Exactly solvable pieces for the mixed-spin (3/2, 1) Heisenberg model on a bond-depleted triangular lattice, J = (1, 1, 1)

Spins 3/2 (A sites) and 1 (B sites) sit on an infinite triangular lattice with 1/4 of its bonds removed. Its 2D cell has four sites (A1, A2, B1, B2), and B1(0,−1) is B1 shifted by (0,−1) cells. Each cell's nine bonds form three symmetry classes:
class 1, J₁ = 1: A1–A2 (making dimers)
class 2, J₂ = 1: A1–B1, A1–B2, A2–B1, A2–B2 (making squares)
class 3, J₃ = 1: A1–B1(0,−1), A1–B2(−1,1), A2–B1(1,−1), A2–B2(0,1) (making squares)
H = Σ J Sᵢ·Sⱼ counts each bond once, with ħ = 1. Bound the ground-state energy per site, e.

Decimal bounds are rounded outwards (lower ones down, upper ones up). Gaps and percentages come from the printed numbers.

Let cₖ be the mean of ⟨S·S⟩ over class k. The classes have 1/4, 1 and 1 bonds per site, so e = (1/4)c₁ + c₂ + c₃. An operator inequality on a small piece, averaged over its symmetry copies, constrains c₁, c₂ and c₃ in any state. Minimizing e under such constraints gives a lower bound. A piece's sites are numbered as listed, and a sum of spins shares its letter with its quantum number.

Single bonds allow −15/4 ≤ c₁ ≤ 9/4 for spins 3/2 and 3/2 and −5/2 ≤ c₂, c₃ ≤ 3/2 for spins 1 and 3/2, so e ≥ −95/16, with the optimum c = (−15/4, −5/2, −5/2).

Stars.
(a) On the four-arm star {B1, A1, A2, A1(0,1), A2(−1,1)}, K = S₂+S₃+S₄+S₅ and T = S₁+K give S₁·K = (1/2)T(T+1) − (1/2)K(K+1) − 1, with minimum −7 at (K, T) = (6, 5) (next −6 at (5, 4), then −5 at (4, 3)). Its bonds 1–2, 1–3 (class 2) and 1–4, 1–5 (class 3) give 2c₂ + 2c₃ ≥ −7, which the last optimum's −10 violates.
(b) On the five-arm star {A1, B1, B2, B1(0,−1), B2(−1,1), A2}, K = S₂+…+S₆ and T = S₁+K give S₁·K = (1/2)T(T+1) − (1/2)K(K+1) − 15/8, with minimum −39/4 at (K, T) = (11/2, 4) (next −33/4 at (9/2, 3), then −27/4 at (7/2, 2)). Its bonds 1–6 (class 1), 1–2, 1–3 (class 2) and 1–4, 1–5 (class 3) give c₁ + 2c₂ + 2c₃ ≥ −39/4, which the last optimum's −55/4 violates.
By (a) and (b), e = (1/4)(2c₂ + 2c₃) + (1/4)(c₁ + 2c₂ + 2c₃) ≥ −7/4 − 39/16 = −67/16, now at c = (−11/4, −3/2, −2).

Simplices.
(c) On the triangle {B1, A1, A2}, T = S₁+S₂+S₃ gives S₁·S₂ + S₁·S₃ + S₂·S₃ = (1/2)T(T+1) − 19/4, with minimum −19/4 at T = 0 (next −15/4 at 1, then −7/4 at 2). Its bonds 2–3 (class 1) and 1–2, 1–3 (class 2) give c₁ + 2c₂ ≥ −19/4, which the last optimum's −23/4 violates.
The new optimum also rests on a piece of an earlier kind.
(d) On the two-arm star {B1, A1(0,1), A2(−1,1)}, K = S₂+S₃ and T = S₁+K give S₁·K = (1/2)T(T+1) − (1/2)K(K+1) − 1, with minimum −4 at (K, T) = (3, 2) (next −3 at (2, 1), then −2 at (1, 0)). Its two bonds of class 3 give 2c₃ ≥ −4, which the last optimum's −4 just meets.
By (d), (a) and (c), e = (1/4)(2c₃) + (1/4)(2c₂ + 2c₃) + (1/4)(c₁ + 2c₂) ≥ −1 − 7/4 − 19/16 = −63/16, now at c = (−7/4, −3/2, −2).

Complete multipartite pieces gain nothing, as c = (−7/4, −3/2, −2) still satisfies all 3 inequalities kept for these pieces, which aren't listed here.

Pieces with weighted inner bonds.
(e) On the 5-site piece {B1, A1(0,1), A2(−1,1), A1, A2}, K = S₄+S₅, L = S₂+S₃+K and T = S₁+L give 2S₁·L + S₄·S₅ = T(T+1) − L(L+1) + (1/2)K(K+1) − 23/4, with minimum −51/4 at (K, L, T) = (1, 4, 3) and (2, 5, 4) (next −47/4 at (0, 3, 2) and (3, 6, 5)). Its bonds 4–5 (class 1), 1–4, 1–5 (class 2) and 1–2, 1–3 (class 3), counted with their weights, give c₁ + 4c₂ + 4c₃ ≥ −51/4, which the last optimum's −63/4 violates.
By (e), e = (1/4)(c₁ + 4c₂ + 4c₃) ≥ −51/16, now at c = (−51/20, −3/4, −9/5).

Trial states give upper bounds.
Point the spins in a plane, with A1 at 0°, A2 at 90°, B1 at 225°, B2 at 225°, and turn them by 90° and 45° per cell along the two axes. Then c₁ = (9/4)cos 90°, c₂ = (3/2)cos 135° and c₃ = (3/2)cos 180°, so e ≤ −2.5606.
Put B1 and B2 down and A1 and A2 up in every cell. Then 0 of 1, 4 of 4 and 4 of 4 bonds are antiparallel, so c = (9/4, −3/2, −3/2) and e ≤ −39/16 = −2.4375.
On each antiparallel bond, with i up and j down, now apply exp(−2iθ SˣᵢSʸⱼ), and write s = sin θ, u = cos θ. These gates commute, and a partner of spin S shortens a site's mean spin by u^(2S). Summing 2S over a site's partners gives m = 8 (A1, A2) and 12 (B1, B2). With g = uᵐ⁻¹, a gated bond's ⟨S·S⟩ is multiplied by gᵢgⱼ + s(gᵢ + gⱼ), and any other's by u^(2S) for each partner that its ends don't share:
  c₁ = (9/4)u⁸
  c₂ = −(3/2)u¹⁸ − (3/2)su⁷ − (3/2)su¹¹
  c₃ = −(3/2)u¹⁸ − (3/2)su⁷ − (3/2)su¹¹
At s = 0.11, c ≈ (2.14306, −1.65677, −1.65677) and e ≤ −2.7777.
Or isolate the square {B2, B1(0,−1), A1, A2(0,−1)}, repeated in every cell. Rotation-averaged ground states make all other bonds vanish. On {B2, B1(0,−1), A1, A2(0,−1)}, K = S₁+S₂, L = S₃+S₄ and T = K+L give K·L = (1/2)T(T+1) − (1/2)L(L+1) − (1/2)K(K+1), with minimum −8 at (K, L, T) = (2, 3, 1). So e ≤ (−8)/4 = −2.

Each row keeps the pieces above it, except in the last column. Gaps run from the exact fractions above to the −2.7777 of the gated state, relative to its magnitude.
pieces added | inequalities kept for these pieces (the strongest for each left side) | e ≥ | gap | e ≥ from these and single bonds
single bonds | 6 | −5.9375 | 114% | −5.9375
stars | 13 | −4.1875 | 51% | −4.1875
simplices | 1 | −3.9375 | 42% | −4.9375
complete multipartite pieces | 3 | −3.9375 | 42% | −4.9375
pieces with weighted inner bonds | 55 | −3.1875 | 15% | −3.1875
The last column also rests on:
  4c₂ ≥ −8, from equal weights on the square {B1, B2, A1, A2} (opposite corners first)
  4c₃ ≥ −8, from equal weights on the square {B1(0,−1), B2(−1,1), A1, A2(−1,0)} (opposite corners first)
  for simplices, e = (1/2)c₂ + c₃ + (1/4)(c₁ + 2c₂) ≥ −5/4 − 5/2 − 19/16 = −79/16
  for complete multipartite pieces, e = (1/4)c₁ + (1/4)(4c₂) + (1/4)(4c₃) ≥ −15/16 − 2 − 2 = −79/16
Of the inequalities kept in all rows together, 65 aren't printed above, as no bound in the table needs them.

So −3.1875 ≤ e ≤ −2.7777. With e ≤ −2.7777, single bonds and the lettered inequalities force c₂ ≤ 0.160; −2.000 ≤ c₃ ≤ −0.340.

Varying J₃ alone also uses:
  c₁ + 4c₂ ≥ −27/4, from weights 2 (1–2, 1–3) and 1 (2–3) on the triangle {B1, A1, A2}
The bound is then a broken line:
J₃ | optimal c | e ≥
0 to 1 | (−3/4, −3/2, −3/2) | −27/16 − (3/2)J₃
1 to 2 | (−29/12, −7/12, −2) | −19/16 − 2J₃